Ising square pyramid of five spins with a uniform cavity mode

With Pauli matrices X, Y, Z, and no cut-off on the quanta, whose energy is the unit,
H = h + a†a + gV(a + a†), g = 0.2,
h = 0.25(X₁ + X₂ + X₃ + X₄ + X₅) + 0.25(Z₁Z₂ + Z₁Z₃ + Z₁Z₄ + Z₁Z₅ + Z₂Z₃ + Z₂Z₅ + Z₃Z₄ + Z₄Z₅),
V = Z₁ + Z₂ + Z₃ + Z₄ + Z₅.
Enclose the lowest energy E.

Bounds are rounded outwards (lower ones down, upper ones up). Gaps come from the printed numbers.

h has the lowest level −1.6084. With |A|² = A†A, dropping |a + gV|² leaves h − 0.04V² ≥ −1.689, where
V² = 5 + 2(Z₁Z₂ + Z₁Z₃ + Z₁Z₄ + Z₁Z₅ + Z₂Z₃ + Z₂Z₄ + Z₂Z₅ + Z₃Z₄ + Z₃Z₅ + Z₄Z₅).
The bound ignores the commutators
C = [h, V] = −0.5i(Y₁ + Y₂ + Y₃ + Y₄ + Y₅),
D = [V, C] = −X₁ − X₂ − X₃ − X₄ − X₅,
C†C = 1.25 + 0.5(Y₁Y₂ + Y₁Y₃ + Y₁Y₄ + Y₁Y₅ + Y₂Y₃ + Y₂Y₄ + Y₂Y₅ + Y₃Y₄ + Y₃Y₅ + Y₄Y₅).

Eigenstates have ⟨[H, Va]⟩ = ⟨(C − V)a − gV²⟩ = 0. Adding cg times this and its adjoint turns the square into |a + g(1 − c)V − gcC|², and leaves h − g²[(1 + c²)V² − c(1 − c)D + c²C†C]. Its lowest level, a lower bound on E for any c, is at least −1.672 at c = 0.15, −1.670 at 0.2, −1.669 at 0.25, −1.670 at 0.3 and −1.677 at 0.4 (near the best of eleven values tried, 10 ms in all). For c = 0.25 the operator is
h − 0.0425V² + 0.0075D − 0.0025C†C = −0.215625 + 0.2425(X₁ + X₂ + X₃ + X₄ + X₅) − 0.00125(Y₁Y₂ + Y₁Y₃ + Y₁Y₄ + Y₁Y₅ + Y₂Y₃ + Y₂Y₄ + Y₂Y₅ + Y₃Y₄ + Y₃Y₅ + Y₄Y₅) + 0.165(Z₁Z₂ + Z₁Z₃ + Z₁Z₄ + Z₁Z₅ + Z₂Z₃ + Z₂Z₅ + Z₃Z₄ + Z₄Z₅) − 0.085(Z₂Z₄ + Z₃Z₅).

The adiabatic bound works with the coordinate q = (a + a†)/2 instead. The zero-point energy of an oscillator of frequency κ gives a†a ≥ (1 − κ²)q² − (1 − κ)/2, and what is left can be minimized at each q. The lowest level of h + 0.4qV is concave in q, so it lies above its chords, and its slope is at most 2 in size. At q = 0, ±0.2, …, ±1.2 it is at least −1.609, −1.621, −1.655, −1.713, −1.793, −1.898, −2.032. With κ = 0.7 the worst piece is −1.609 − 0.06q + 0.51q² − 0.15, at q ≈ 0.059, so E ≥ −1.761. A finer and wider grid gives −1.699 at κ = 0.82, and a coherent state at q = 0 gives E ≤ −1.608.

Ritz gives −1.6452 with 1 quantum, −1.64803 with 2 and −1.6482969 with 4. From below, E ≥ x if every 32×32 pivot Fₙ = h + n − x − (n + 1)g²VFₙ₊₁⁻¹V is positive, where a completed square shows Fₙ ≥ n/2 for large n. With that and Ritz at 16 quanta, E is in [−1.6482987, −1.6482986] (70 ms). Relative to the shift from h's level (≈ 0.0399) the gaps are 102% (square), 52% (commutator) and 127% (adiabatic).

uncertified means | h | V² | D | C†C
lowest level at c = 0 | −1.60 | 2.23 | 4.05 | 1.90
at c = 0.25 | −1.60 | 2.20 | 4.01 | 1.90
Ritz state, with ⟨a†a⟩ ≈ 0.024 | −1.58 | 2.08 | 3.87 | 2.06

As g varies, with the lower bounds on the left:
g | square | commutator (c) | adiabatic (κ) | E | coherent state
0.05 | −1.613 | −1.612 (0.25) | −1.614 (0.99) | [−1.611, −1.610] | −1.608
0.1 | −1.628 | −1.623 (0.25) | −1.629 (0.96) | [−1.618, −1.617] | −1.608
0.15 | −1.652 | −1.641 (0.25) | −1.659 (0.9) | [−1.630, −1.629] | −1.608
0.2 | −1.689 | −1.669 (0.25) | −1.699 (0.82) | [−1.649, −1.648] | −1.608
0.3 | −1.826 | −1.780 (0.25) | −1.834 (0.55) | [−1.718, −1.717] | −1.608
0.4 | −2.391 | −2.374 (0.05) | −2.685 (0.05) | [−2.255, −2.254] | −2.200